Quantum free energy of a sextic double well at T = 1/4

With ħ and Boltzmann's constant 1, H = p²/2 + V on the whole line, and V = 4x⁶ − 2x². Bound F = −T ln Z, where Z = tr e^(−H/T).

Bounds are rounded outwards (lower ones down, upper ones up), and the gaps between them come from the printed numbers, unless stated otherwise.

Take a Gaussian state centred at 0 with variances 2/11 in x and 11/8 in p. By Wick, ⟨x⁶⟩ ≈ 0.09016 and ⟨x²⟩ ≈ 0.1818, so ⟨H⟩ ≈ 0.6875 + 0.3606 − 0.3636 ≈ 0.6845. The variances' product is (n + ½)² = 1/4, and that Bose occupation n gives the entropy S = (n + 1)ln(n + 1) − n ln n = 0. Any state has ⟨H⟩ − TS ≥ F (Gibbs–Bogoliubov), so F ≤ 0.6845.

Oscillator states |n⟩ of frequency 11/4 have ⟨H⟩ ≈ 0.48084n³ + 0.72126n² + 1.6094n + 0.68449, whose lowest values are 0.684, 3.496, 10.635, 24.987, 49.436. By Peierls's inequality their Boltzmann factors sum to at most Z, so all those with n ≤ 39 together give F ≤ 0.6845.

From below, V = (46/75)x² − 2744/3375 + P with P = (4x² + 56/15)(x² − 7/15)² ≥ 0. Dropping P lowers every level, and leaves a harmonic well with floor −2744/3375 and ω² = 92/75. The floor plus T ln(2 sinh(ω/2T)), about −0.81304 + 0.55078, gives F ≥ −0.2623.

Golden–Thompson, tr e^(A+B) ≤ tr e^A e^B, puts F above its classical value: Z ≤ √(T/2π) ∫e^(−V/T). The first factor is 0.19947, and interval arithmetic puts the integral at most 6.5772, so F ≥ −0.0679. Keeping ω²x²/2 with the kinetic energy, for ω = 4/3, Mehler's kernel gives Z ≤ √(ω/(2π sinh(ω/T))) ∫exp((κx² − V)/T) with κ = ω²/2 − Tω tanh(ω/2T) ≈ 0.5588. The first factor is 0.04527, and with κ unrounded the integral is at most 14.73036, so F ≥ 0.1013.

Jensen's inequality for paths about their centroid (Feynman–Hibbs) smears V with variance 1/(12T) = 1/3 into 4x⁶ + 20x⁴ + 18x² + 14/9. The same formula then bounds Z from below, with an integral of at least 0.0004100, so F ≤ 2.3529. Binding paths to their centroid with frequency ω = 11/4 (Feynman–Kleinert) cuts the variance to v = (T/ω²)(u coth u − 1) ≈ 0.14877, where u = ω/2T, and adds T ln(sinh u/u) − ω²v/2 ≈ 0.213. The potential is then about 4x⁶ + 8.926x⁴ + 1.984x² + 0.1130. Unrounded, it gives an integral of at least 0.3292, so F ≤ 0.6808.

Another split, picked for its gap in a larger basis, is V = (19/4)x² − 27/8 + P with P = (4x² + 6)(x² − 3/4)². Now keep P, and let Π project on the harmonic well's lowest states. The levels of ΠHΠ bound F from above. Replacing P by the smaller PΠ(ΠPΠ)⁻¹ΠP (Bazley–Fox) bounds it from below, and changes only finitely many harmonic levels, so the rest sum exactly. Gaps are relative to the estimated mean energy above V's minimum, Δ ≈ 1.11.
states | F ≥ | F ≤ | gap/Δ | time
2 | 0.494 | 0.703 | 19% | <0.01 s
4 | 0.517 | 0.676 | 14% | <0.01 s
6 | 0.539 | 0.577 | 3.4% | <0.01 s
8 | 0.5581 | 0.5679 | 0.88% | <0.01 s
12 | 0.5600 | 0.5623 | 0.21% | <0.01 s
16 | 0.56100 | 0.56132 | 0.029% | <0.01 s
24 | 0.561085 | 0.561098 | 0.0012% | <0.01 s
32 | 0.5610877 | 0.5610912 | 0.00032% | <0.01 s
With 16 states the first levels lie in [0.5610, 0.5614], [2.749, 2.752], [6.537, 6.547], [11.26, 11.30], [16.76, 16.92]. With the first split, 12 states would leave an unrounded gap of 12% of Δ.

These are the bounds on F over a range of temperatures, with each simple method's parameters chosen anew.
T | harmonic: F ≥ | classical: F ≥ | Mehler: F ≥ | 32 states | Gaussian: F ≤ | Peierls: F ≤ | Hibbs: F ≤ | Kleinert: F ≤
1 | −0.572 | 0.037 | 0.184 | [0.452, 0.453] | 0.628 | 0.616 | 0.560 | 0.517
1/2 | −0.311 | 0.050 | 0.208 | [0.554, 0.555] | 0.683 | 0.683 | 0.837 | 0.658
1/4 | −0.263 | −0.068 | 0.101 | [0.561, 0.562] | 0.685 | 0.685 | 2.353 | 0.681
1/8 | −0.260 | −0.209 | −0.024 | [0.561, 0.562] | 0.685 | 0.685 | 17.021 | 0.684
1/16 | −0.260 | −0.331 | −0.120 | [0.561, 0.562] | 0.685 | 0.685 | 139.931 | 0.685